Stretching zero-point energy of oxadisulfane

Consider the 3 bonds of oxadisulfane (SMILES OS), with the dihedral H–O–S–H near 90°, leaving out all other motion: 1 is O–S (1.674 Å, a = 1.81 Å⁻¹); 2 is O–H (0.963 Å, a = 2.36 Å⁻¹); 3 is S–H (1.350 Å, a = 1.79 Å⁻¹). With Δrᵢ a bond's extension and aᵢ its Morse parameter, let xᵢ = aᵢΔrᵢ ∈ ℝ, pᵢ = −i∂/∂xᵢ and yᵢ = 1 − exp(−xᵢ). Wilson's kinetic matrix and B3LYP/def2-TZVPP force constants, rounded and without couplings under 0.4%, give symmetric matrices g and f. In cm⁻¹, H = p·gp + y·fy, with

p·gp = 5.18p₁² + 99p₂² + 55.3p₃² − 2.7p₁p₂ − 0.51p₁p₃,
y·fy = 31500y₁² + 36600y₂² + 30700y₃² − 460y₁y₂ + 1600y₁y₃.

Bound its lowest eigenvalue E. All claims are about this model, not about experiment.

Bounds, including any figure marked "at least", are rounded outwards (lower ones down, upper ones up); within lower bounds, ε and d·η/2 are rounded up, and the bonds' energies down, while the full N is shrunk slightly. The percentages below come from the printed numbers.

Uncoupled, each bond would be a Morse oscillator with energy √(gᵢᵢfᵢᵢ) − gᵢᵢ/4, in all 402.6481 + 1878.7730 + 1289.1370 = 3570.5581. Since |2gᵢⱼpᵢpⱼ| ≤ ε(gᵢᵢpᵢ² + gⱼⱼpⱼ²) for ε = |gᵢⱼ|/√(gᵢᵢgⱼⱼ), and likewise for f, paying for the cross terms leaves the shares (0.924, 0.94, 0.984) of the gᵢᵢ and (0.967, 0.993, 0.974) of the fᵢᵢ. So E ≥ 380.63 + 1815.79 + 1261.97 = 3458.39, and with one quantum in bond 1 the next level is at least 4212.47.

Completing a square with any vector field F(x) gives p·gp ≥ div F − F·g⁻¹F. Take F = N(y − η) for a matrix N with diagonal d, so that div F = Σdᵢ(1 − yᵢ), and put η = f⁻¹d/2. What remains is a quadratic form, and

E ≥ tr N − d·η/2 whenever f − Nᵀg⁻¹N ⪰ 0.

For N = diag(370.7, 1874.1, 1299.3) that matrix has the pivots 4870, 120, 2.68, and E ≥ 3544.1 − 38.71. The choice N = √(gf) makes the matrix vanish. Its trace is half the sum of the harmonic frequencies 806.0, 2605.7, 3807.7, which before their rounding is at least 3609.7057. It has d = (403.36, 1903.44, 1302.90) and η = (0.00606, 0.0260, 0.0211), whose unrounded values give d·η/2 ≤ 39.7268. A rounded version that passes the test exactly is N = [403.36, −21.94, −2.16; −28.3, 1903.42, −0.36; 21.22, 0.16, 1302.89], which gives 3569.944.

From above, take the product of exp(−bᵢ(1 − mᵢ)xᵢ + bᵢyᵢ), with b = (77.98, 19.23, 23.56) and means ⟨y⟩ = m = (0.00607, 0.026, 0.0211). Its energy is 1765.567 (kinetic) + 1765.425 (variances) + 39.702 (m·fm). Ritz's method multiplies it by polynomials in y. Each distance below is to the best opposite bound, 3569.981279 or 3569.981292, relative to the anharmonic correction 39.7268.

method | bound | distance | time
N diagonal | ≥ 3505.39 | 163% | 20 ms
N on bonds that meet (7 entries) | ≥ 3569.902 | 0.20% | 20 ms
N full (9 entries) | ≥ 3569.9789 | 0.0060% | 3 ms
degree 0 (1 function) | ≤ 3570.70 | 1.8% | 20 ms
degree 2 (10 functions) | ≤ 3569.995 | 0.035% | 20 ms
degree 4 (35 functions) | ≤ 3569.981332 | 0.00013% | 20 ms
degree 6 (84 functions) | ≤ 3569.981292 | 3.3×10⁻⁵% | 30 ms

Temple's inequality, with the variance 0.007292 at degree 6 and the next level's bound 4212.47, gives E ≥ 3569.981279. That beats the full N. So 3569.981279 ≤ E ≤ 3569.981292 for oxadisulfane, and the uncoupled value is too high by at least 0.57.

Forcing some entries of N to zero, and maximizing its trace again, shows what the 3 kinds of pair with the largest |NᵢⱼNⱼᵢ| are worth; the loss is the fall in the lower bound. Couplings are relative to the geometric mean of the diagonal, and the correlation of the y's is the Ritz state's.

pairs | bonds | in g | in f | correlation | loss
(1,2) | O–S, O–H | −0.060 | −0.007 | −0.020 | 58
(1,3) | O–S, S–H | −0.015 | 0.026 | −0.017 | 7.5
(2,3) | O–H, S–H | 0 | 0 | 4×10⁻⁵ | <0.3

For other masses, recalculate the full N, and the Ritz value at degree 6 with b and m adapted to the new g. A deuteron on bond 2 makes g₂₂ = 52.46 and 3063.3490 ≤ E ≤ 3063.3525. A deuteron on bond 3 makes g₃₃ = 28.52 and 3209.3180 ≤ E ≤ 3209.3204. In this model deuterium therefore prefers bond 2 (O–H), by at least 140 cm⁻¹.

Gaps and ratios use the printed bounds unless stated. Intermediate decimals and uncertified values are each rounded from full precision. The final lower bound is from Temple's inequality. The rounded N that is printed proves less.